E⊗e Jahn–Teller model with spin–orbit splitting and split frequencies: fifth level of a sector

A doublet (σz = ±1, σ₊ = σ₋† = |↑⟩⟨↓|) couples to the two circular components a and b of an untruncated vibration. In units of a's quantum,
H = a†a + 1.25b†b + σz + 0.6(aσ₊ + a†σ₋) + 0.6(b†σ₊ + bσ₋).
Enclose the fifth-lowest eigenvalue E among the states that H connects to |0,1,↓⟩ (no quanta in a, one in b).

Bounds are rounded outwards (lower ones down, upper ones up). Gaps come from the printed numbers.

aσ₊ annihilates |0,1,↓⟩, and b†σ₊ and a†σ₋ alternately generate |0,1,↓⟩, |0,2,↑⟩, |1,2,↓⟩, |1,3,↑⟩, |2,3,↓⟩, …. In this chain d(n) = ⟨n|H|n⟩ and β(n) = ⟨n−1|H|n⟩², counting sites from 0.
|j,j+1,↓⟩: d(2j) = j + 1.25(j+1) − 1 = 2.25j + 0.25, β(2j) = 0.36j.
|j,j+2,↑⟩: d(2j+1) = j + 1.25(j+2) + 1 = 2.25j + 3.5, β(2j+1) = 0.36(j+2).
Thus d = 0.25, 3.5, 2.5, 5.75, 4.75, 8, 7, 10.25, … and β = 0, 0.72, 0.36, 1.08, 0.72, 1.44, 1.08, 1.8, ….

For any weight q > 0, a link can lower the energy by at most qψ(n)² + (β/q)ψ(n−1)², by a completed square. So H ≥ diag R, with R(n) = d(n) − q(n) − β(n+1)/q(n+1) and q(0) = 0. For the tail, q(2j) = 0.64j and q(2j+1) = 0.64(j+2) give
R(2j) = 2.25j + 0.25 − 0.64j − 0.5625 = 1.61j − 0.3125,
R(2j+1) = 2.25j + 3.5 − 0.64(j+2) − 0.5625 = 1.61j + 1.6575.
Beyond site 10, R(n) ≥ R(12) = 9.3475 ≥ x = 6.006, so there the pivots of H − x, eliminated inwards by p(n) = d(n) − x − β(n+1)/p(n+1), are at least q(n). From q(11) = 4.48, rounding down:
p(10): 5.494 − 2.52/4.48 → 4.931
p(9): 6.494 − 1.8/4.931 → 6.128
p(8): 3.244 − 2.16/6.128 → 2.891
p(7): 4.244 − 1.44/2.891 → 3.745
p(6): 0.994 − 1.8/3.745 → 0.513
p(5): 1.994 − 1.08/0.513 → −0.112
p(4): −1.256 + 1.44/0.112 → 11.601
p(3): −0.256 − 0.72/11.601 → −0.319
p(2): −3.506 + 1.08/0.319 → −0.121
p(1): −2.506 + 0.36/0.121 → 0.469
p(0): −5.756 − 0.72/0.469 → −7.292
With four negative pivots, Sylvester's law of inertia allows at most four levels below x, so E ≥ 6.006.

Cutting the chain after site 10 can only raise each level (Ritz). At x = 6.008, rounding up:
p(10): 5.492 → 5.492
p(9): 6.492 − 1.8/5.492 → 6.165
p(8): 3.242 − 2.16/6.165 → 2.892
p(7): 4.242 − 1.44/2.892 → 3.745
p(6): 0.992 − 1.8/3.745 → 0.512
p(5): 1.992 − 1.08/0.512 → −0.117
p(4): −1.258 + 1.44/0.117 → 11.05
p(3): −0.258 − 0.72/11.05 → −0.323
p(2): −3.508 + 1.08/0.323 → −0.164
p(1): −2.508 + 0.36/0.164 → −0.312
p(0): −5.758 + 0.72/0.312 → −3.45
Five are negative, so E < 6.008.

Likewise, with more digits and enough sites to converge, for levels 1 to 6:
level | uncoupled | lower | upper
1 | 0.25 | 0.0324 | 0.0325
2 | 2.5 | 1.9997 | 1.9998
3 | 3.5 | 3.8198 | 3.8199
4 | 4.75 | 4.1040 | 4.1041
5 | 5.75 | 6.0072 | 6.0073
6 | 7 | 6.4513 | 6.4514
Levels 3 and 4 stay at least 0.284 apart.

Levels 4 to 6 have the mean spacing D ≈ 1.17. Each row is a separate certificate, whose pivots keep more digits than the worked ones.
last site kept | lower (pivots) | upper (chain cut there) | gap/D | time
4 | 4.51 (tail) | 6.46 | 1.7 | 4 ms
5 | 4.51 (tail) | 6.34 | 1.6 | 4 ms
7 | 6.002 | 6.039 | 0.032 | 4 ms
8 | 6.0044 | 6.0110 | 0.0056 | 4 ms
10 | 6.007196 | 6.007222 | 2.2e-5 | 4 ms
12 | 6.007208958 | 6.007208994 | 3.1e-8 | 5 ms
(tail): set by the least R further out.

The uncertified eigenvector's largest weights are 55% on |3,4,↓⟩, 21% on |1,3,↑⟩ and 13% on |2,4,↑⟩, with ⟨a†a⟩ ≈ 2.40, ⟨b†b⟩ ≈ 3.82 and ⟨σz⟩ ≈ −0.161.